Six quantum particles joined as a network of 7 bonds: bounds from springs

Six distinguishable particles of mass 1, except that number 2 has mass 4, move in the two-dimensional continuum at zero total momentum. They are bonded along 12, 14, 15, 23, 26, 34, 45, and H = Σpᵢ²/2mᵢ + Σ_bonds v(r), with ħ = 1. Bound the ground-state energy E for v = √r and v = r.

Bounds are rounded outwards (lower ones down, upper ones up), and the constants in their formulas in the safe direction. Percentages come from the printed numbers.

If the kinetic energy is at least Σap², with each p conjugate to its bond, then E is at least the sum of the lowest levels e(a) of ap² + v. The naive split divides each particle's 1/2m equally among its bonds. Any springs kr²/2 on the bonds give a split that wastes nothing: if their ground state has ⟨r²⟩ = D on a bond, then a = kD²/2 and p = Σₗ⟨rₗ·r⟩pₗ/⟨r²⟩ (optimized Hall–Post). In the tables D, a and e are rounded down in turn, and sums count each bond of a row. For k = 1 the normal modes' z = ω² solve 4z⁵ − 47z⁴ + 202z³ − 390z² + 334z − 99 = 0, and are 0.627, 1.34, 1.92, 3.54, 4.32, so Σω = ΣD ≈ 7.30.
bonds | naive a | D | a
12 | 1/6 + 1/24 = 5/24 | 0.87443 | 0.38231
14 | 1/6 + 1/6 = 1/3 | 1.02789 | 0.52827
15 | 1/6 + 1/4 = 5/12 | 1.10197 | 0.60716
23 | 1/24 + 1/4 = 7/24 | 0.92278 | 0.42576
26 | 1/24 + 1/2 = 13/24 | 1.10583 | 0.61142
34 | 1/4 + 1/6 = 5/12 | 1.15570 | 0.66782
45 | 1/6 + 1/4 = 5/12 | 1.10809 | 0.61393

For v = √r, scaling gives e(a) ≥ 1.51575 a^(1/5). The best springs obey k ∝ 1/D^(3/4), solved by iteration (0.04 s) and rounded.
bond | naive e | e at k = 1 | tuned k | D | a | e
12 | 1.1075 | 1.25057 | 1 | 0.89980 | 0.40482 | 1.26496
14 | 1.2167 | 1.33413 | 0.85 | 1.11942 | 0.53256 | 1.33629
15 | 1.2722 | 1.37179 | 0.79 | 1.22482 | 0.59257 | 1.36513
23 | 1.1846 | 1.27779 | 0.95 | 0.96623 | 0.44346 | 1.28824
26 | 1.3408 | 1.37371 | 0.78 | 1.25049 | 0.60985 | 1.37300
34 | 1.2722 | 1.39816 | 0.77 | 1.28230 | 0.63305 | 1.38329
45 | 1.2722 | 1.37483 | 0.79 | 1.23995 | 0.60730 | 1.37185
Summing over bonds gives E ≥ 8.6662 (naive), 9.38098 (k = 1) and 9.38276 (tuned k). Parabolas α + 0.374 kr²/2 that touch v lie above it, so envelope theory gives Σα + Σω ≤ 6.1254 + 6.6792 × √0.374, and E ≤ 10.2102. A Gaussian with variances sD has ⟨H⟩ ≤ 1.6698/s + 7.7856 s^(1/4), so E ≤ 9.4382 at s = 0.885. Write it as exp(−ρ²/4s). Any function of this hyperradius ρ sees at most −0.66792∇² + 4.4624 √ρ in 10 dimensions, the operator that reproduces those terms, so E ≤ 9.4232. A sum of 50 Gaussians reaches 9.3989 (13 s).
Thus 9.38276 ≤ E ≤ 9.3989. Relative to the best upper bound, the three splits fall short by 7.8%, 0.19% and 0.17%, and the envelope misses by 8.6%. Tuning the springs closes 10% of the gap left at k = 1.

For v = r, scaling gives e(a) ≥ 1.73721 a^(1/3). The best springs obey k ∝ 1/√D, solved by iteration (0.04 s) and rounded.
bond | naive e | e at k = 1 | tuned k | D | a | e
12 | 1.0298 | 1.26083 | 1 | 0.88972 | 0.39580 | 1.27549
14 | 1.2045 | 1.40433 | 0.91 | 1.08097 | 0.53166 | 1.40733
15 | 1.2975 | 1.47102 | 0.87 | 1.17294 | 0.59846 | 1.46396
23 | 1.1520 | 1.30689 | 0.97 | 0.94898 | 0.43677 | 1.31806
26 | 1.4161 | 1.47445 | 0.87 | 1.18474 | 0.61056 | 1.47376
34 | 1.2975 | 1.51846 | 0.85 | 1.23263 | 0.64573 | 1.50153
45 | 1.2975 | 1.47647 | 0.87 | 1.18428 | 0.61009 | 1.47338
Summing over bonds gives E ≥ 8.6949 (naive), 9.91245 (k = 1) and 9.91351 (tuned k). Parabolas α + 1.08 kr²/2 that touch v lie above it, so envelope theory gives Σα + Σω ≤ 3.5901 + 6.9232 × √1.08, and E ≤ 10.7850. A Gaussian with variances sD has ⟨H⟩ ≤ 1.7308/s + 9.1832 √s, so E ≤ 9.9506 at s = 0.522. Functions of its hyperradius see at most −0.69232∇² + 2.9774 ρ in 10 dimensions, so E ≤ 9.9400. A sum of 50 Gaussians reaches 9.9242 (2.6 s).
Thus 9.91351 ≤ E ≤ 9.9242. Relative to the best upper bound, the three splits fall short by 12%, 0.12% and 0.11%, and the envelope misses by 8.7%. Tuning the springs closes 9% of the gap left at k = 1.